Temple and Schur bounds for Ni₅ as a 5-site fragment of the square lattice

All 5 sites are Ni²⁺ (s = 1). H = Σ J Sᵢ·Sⱼ over 5 bonds (model values, cm⁻¹):
J = 20 on 1–2, 2–3, 2–5, 4–5
J = 18 on 1–4
Bound E(S), the lowest energy of total spin S, and find the ground state's spin.

Bounds are rounded outwards (lower ones down, upper ones up), and the squared elements w and the terms of Schur's sum are rounded up. Errors and differences come from the printed numbers.

With S(…) summing spins, H is H₀ = 18 S(1,5)·S₄ + 20 S(1,3,4,5)·S₂ plus V = −20 S₂·S₄ + 2 S₄·S₅. If S(1,5), S(1,4,5) and S(1,3,4,5) have spins a, b and c, H₀ has Kambe's levels ε = −9 a(a+1) + 9 b(b+1) − 10 c(c+1) + 10 S(S+1) − 38. Piece by piece,
  −20 S₂·S₄ ≥ −20×1×1 = −20
  2 S₄·S₅ ≥ −2×1×(1 + 1) = −4
So V ≥ −20 − 4 = −24.

By Weyl, a sector's nth level is at least its nth ε − 24; ρ is this bound for n = 2. Its first Kambe state has ⟨H⟩ = η ≥ E, where each bond of V adds J × projection factors × the dot product of the groups it joins. V's squared elements w to other states follow from 6j symbols, and only nonzero ones are listed. Temple gives E ≥ η − Σw/(ρ − η) if η < ρ. The Schur complement gives E ≥ L if L < ρ and Σ w/(ε − 24 − L) ≤ η − L.

S = 1, 15 multiplets: (a, b, c) = (2, 1, 2) at ε = −114, (1, 1, 2) at −78, (2, 2, 2) at −78, (2, 1, 1) at −74, …
  η = −114 − 20×(−1/4)×(−3) + 2×(1/2)×(−3) = −132, and ρ = −102.
  To (1, 1, 2) at −78: w = 2²×5/12 < 1.667
  To (2, 2, 2) at −78: w = 20²×27/80 = 135
  To (2, 1, 1) at −74: w = 20²×5/48 < 41.67
  To (2, 2, 1) at −38: w = 20²×1/80 = 5
  Temple: E ≥ −132 − 183.337/30 ≥ −138.12, worse than Weyl's −138.
  Schur: L = −137.04 works, as 1.667/35.04 + 135/35.04 + 41.67/39.04 + 5/75.04 ≤ 0.048 + 3.853 + 1.068 + 0.067 = 5.036 ≤ 5.04.

S = 0, 6 multiplets: (a, b, c) = (2, 1, 1) at ε = −94, (1, 0, 1) at −76, (1, 1, 1) at −58, (2, 2, 1) at −58, …
  η = −94 − 20×(−1/4)×(−2) + 2×(1/2)×(−3) = −107, and ρ = −100.
  To (1, 1, 1) at −58: w = 2²×5/12 < 1.667
  To (2, 2, 1) at −58: w = 20²×3/4 = 300
  Temple: E ≥ −107 − 301.667/7 ≥ −150.10, worse than Weyl's −118.
  Schur: L = −115.9 works, as 1.667/33.9 + 300/33.9 ≤ 0.05 + 8.85 = 8.9 ≤ 8.9.

S = 2, 15 multiplets: (a, b, c) = (2, 2, 3) at ε = −98, (2, 1, 2) at −74, (1, 2, 3) at −62, (2, 3, 3) at −44, …
  η = −98 − 20×(1/9)×(−4) + 2×(1/2)×(−1) = −811/9, between −90.112 and −90.111, and ρ = −98.
  To (2, 1, 2) at −74: w = 20²×21/25 = 336
  To (1, 2, 3) at −62: w = 2²×3/4 = 3
  To (2, 3, 3) at −44: w = 20²×8/81 < 39.51
  To (2, 2, 2) at −38: w = 20²×7/405 < 6.914
  To (2, 3, 2) at 16: w = 20²×4/2025 < 0.7902
  Temple fails, as η ≥ ρ.
  Schur: L = −113.26 works, as 336/15.26 + 3/27.26 + 39.51/45.26 + 6.914/51.26 + 0.7902/105.26 ≤ 22.019 + 0.111 + 0.873 + 0.135 + 0.008 = 23.146 ≤ 23.148.

Diagonalization certifies −134.49376 ≤ E(1) ≤ −134.49375. Errors from that upper end, relative to η − E ≈ −132 + 134.49375 = 2.49375, with Schur and Ritz keeping the lowest Kambe states exactly:
  Weyl: ≥ −138 (141%)
  Temple: ≥ −138.12 (145%)
  1 state: ≥ −137.04 (102%), ≤ −132 (100%)
  3 states: ≥ −134.63 (5.5%), ≤ −134.15 (14%)
  5 states: ≥ −134.544 (2.0%), ≤ −134.424 (2.8%)
  10 states: ≥ −134.4979 (0.17%), ≤ −134.4872 (0.26%)
  14 states: ≥ −134.49376 (<0.01%), ≤ −134.49375 (<0.01%)
Second-order perturbation theory, −132 − 1.667/36 − 135/36 − 41.67/40 − 5/76 ≈ −136.90, is too low by 96.5% of η − E.

For other spins Weyl gives E(3) ≥ −88 from (2, 3, 4), E(4) ≥ −8 from (2, 3, 4), E(5) ≥ 92 from (2, 3, 4). So S = 1 is lowest, by between −115.9 + 134.49375 = 18.59375 and −107 + 134.49376 = 27.49376 cm⁻¹.